Is there a complete gap above band 6 of a hexagonal lattice with plane group p31m?

An atom in the infinite continuum has H = −∇² + V with

V = −3 [sin(2x − y) − sin(x − 2y) − sin(x + y)] + 2 [cos 2x + cos 2y + cos(2x − 2y)].

The coordinates are the phases bᵢ·r of the cell's reciprocal basis, so ∇² = ∂x² + ∂x∂y + ∂y², with energies in units of ħ²b₁²/2m. Reciprocal vectors G = (h, j) have integer entries, and |G|² = h² + hj + j². Bound Δ = min E₇(k) − max E₆(k), over the whole Brillouin zone of the primitive cell.

Bounds are rounded outwards (lower ones down, upper ones up), and squared distances are rounded up. Percentages and bounds on Δ come from the printed numbers, unless marked “before rounding” or “by slope”.

Term by term V ≥ −(3×3 + 2×3) = −15, and subdividing the cell proves V ≥ v = −8.77. Treated as separate oscillators (uncertified), the wells give no gap above band 6, to the digits shown.

well at (in units of π) | per primitive cell | V | curvatures κ | quanta √(2κ) | lowest level
(0.58, 0.58) | 3 | −8.76 | 8.61, 19.2 | 4.15, 6.20 | −3.59
(2/3, 4/3) | 2 | −3.00 | 6.00, 6.00 | 3.46, 3.46 | 0.46

Symmetry and time reversal leave 1/12 of the zone, a triangle with corners Γ = (0, 0), M = (1/2, 0) and K = (1/3, 1/3), where |k|² ≤ 1/3. Plane waves up to a cutoff give upper bounds. On the rest H(k) ≥ d(G) = (|G| − |k|max)² − 8.77. If every d exceeds 0.3, subtracting Σ V|G⟩⟨G|V/(d − 0.3) over them (Schur) gives a lower matrix, whose levels below 0.3 are lower bounds at every k. Where a coarse search puts the edges, the two matrices give:

G² up to | waves | least d | E₆ at K | E₇ at Γ
3 | 13 | (√4 − 0.577)² − 8.77 ≈ −6.7 | ≤ 1.297, no lower bound | ≤ 1.168, no lower bound
4 | 19 | (√7 − 0.577)² − 8.77 ≈ −4.5 | ≤ 0.710, no lower bound | ≤ 0.418, no lower bound
13 | 55 | (√16 − 0.577)² − 8.77 ≈ 2.9 | [−0.786, −0.501] | [−0.520, −0.273]
27 | 97 | (√28 − 0.577)² − 8.77 ≈ 13.5 | [−0.591, −0.577] | [−0.3124, −0.3068]
49 | 187 | (√52 − 0.577)² − 8.77 ≈ 35.2 | [−0.584955, −0.584922] | [−0.309467, −0.309456]

With 187 waves, the symmetry points and corners show that Δ ≤ −0.309 + 0.585 = 0.276:

k | levels for V = 0 | lower bands, roughly | E₆ | E₇
Γ | 0, 1 (×6) | −4.04, −4.01, −4.01, −1.04, −0.63 | [−0.629, −0.628] | [−0.310, −0.309]
M | 1/4 (×2), 3/4 (×2), 7/4 (×4) | −4.02, −4.02, −4.01, −0.97, −0.84 | [−0.599, −0.598] | [0.040, 0.041]
K | 1/3 (×3), 4/3 (×3), 7/3 (×6) | −4.02, −4.01, −4.01, −0.91, −0.91 | [−0.585, −0.584] | [0.183, 0.184]

In between, use that H(k) − |k|² is affine in k. Cut the domain into six cells and freeze the six lowest states of each centre. Their top Ritz value is at least E₆ and convex in k, so the corners prove E₆ ≤ −0.541:

corners | top Ritz value there
Γ, (1/4, 0), (1/6, 1/6) | −0.541, −0.594, −0.578
(1/6, 1/6), (1/3, 1/12), (1/4, 1/4) | −0.594, −0.582, −0.577
(1/4, 0), M, (1/6, 1/6) | −0.596, −0.543, −0.565
(1/4, 1/4), (1/3, 1/12), K | −0.586, −0.562, −0.549
(1/3, 1/12), (5/12, 1/6), K | −0.566, −0.586, −0.547
(1/3, 1/12), M, (5/12, 1/6) | −0.588, −0.582, −0.575

For E₇, cut the domain afresh, and in each cell add to the lower matrix a large multiple of the projector on the centre's six lowest states. That has rank six, so the least eigenvalue μ is still at most E₇. For any point c, μ − |k − c|² is concave in k, so its least value at the corners bounds the whole cell. With rounded entries this gives E₇ ≥ −0.321:

corners | μ there | c | squared distance to c | least difference
Γ, (1/8, 0), (1/24, 1/24) | −0.321, −0.272, −0.295 | Γ | 0, 0.016, 0.006 | −0.321
(1/24, 1/24), (1/8, 0), (1/12, 1/12) | −0.297, −0.267, −0.252 | (1/24, 1/24) | 0, 0.006, 0.006 | −0.297
(1/12, 1/12), (1/4, 0), (1/6, 1/6) | −0.257, −0.170, −0.126 | (1/12, 1/12) | 0, 0.021, 0.021 | −0.257
(1/8, 0), (1/4, 0), (1/12, 1/12) | −0.266, −0.165, −0.257 | (1/8, 0) | 0, 0.016, 0.006 | −0.266
(1/6, 1/6), M, K | −0.136, 0.001, 0.150 | (1/6, 1/6) | 0, 0.084, 0.084 | −0.136
(1/4, 0), M, (1/6, 1/6) | −0.164, 0.023, −0.142 | (1/4, 0) | 0, 0.063, 0.021 | −0.164

Conversely, E₆ ≥ −0.584955 at K and E₇ ≤ −0.309456 at Γ, so Δ ≤ 0.275499. The slack is the distance to that, as a share of its size. Now bisect the worst cell repeatedly, each half keeping its parent's bound if that is better. Here the corner values and distances aren't rounded. For comparison, the last column uses only that √(E + 8.77) has slope at most 1 in k, with at least as many cells.

cells | max E₆ ≤ | min E₇ ≥ | Δ ≥ | slack | time | Δ ≥, by slope
1 + 1 | −0.398 | −0.432 | −0.034 | 112% | 52 ms | −3.487
6 + 6 | −0.541 | −0.321 | 0.220 | 20% | 0.4 s | −1.312
24 + 24 | −0.5813 | −0.3095 | 0.2718 | 1.3% | 1.5 s | −0.426
100 + 24 | −0.584914 | −0.309467 | 0.275447 | 0.019% | 2.6 s | −0.013

So 0.275447 ≤ Δ ≤ 0.275499, and the gap is complete. Before rounding, the cutoff's uncertainty in the two levels behind the upper bound makes up 83% of this interval. Discarding the cells whose bounds rule them out puts the maximum within 0.024 of K and the minimum within 0.0023 of Γ, up to symmetry, so the gap is indirect.

The same proof at other depths gives:

V scaled by | max E₆ | min E₇ | Δ
0.25 | [1.727, 1.728] | [1.357, 1.358] | [−0.371, −0.369]
0.5 | [1.248, 1.249] | [1.041, 1.042] | [−0.208, −0.206]
0.75 | [0.400, 0.402] | [0.312, 0.313] | [−0.090, −0.087]
1 | [−0.584955, −0.584914] | [−0.309467, −0.309456] | [0.275447, 0.275499]

The gap opens between 0.75 and 1 times this depth.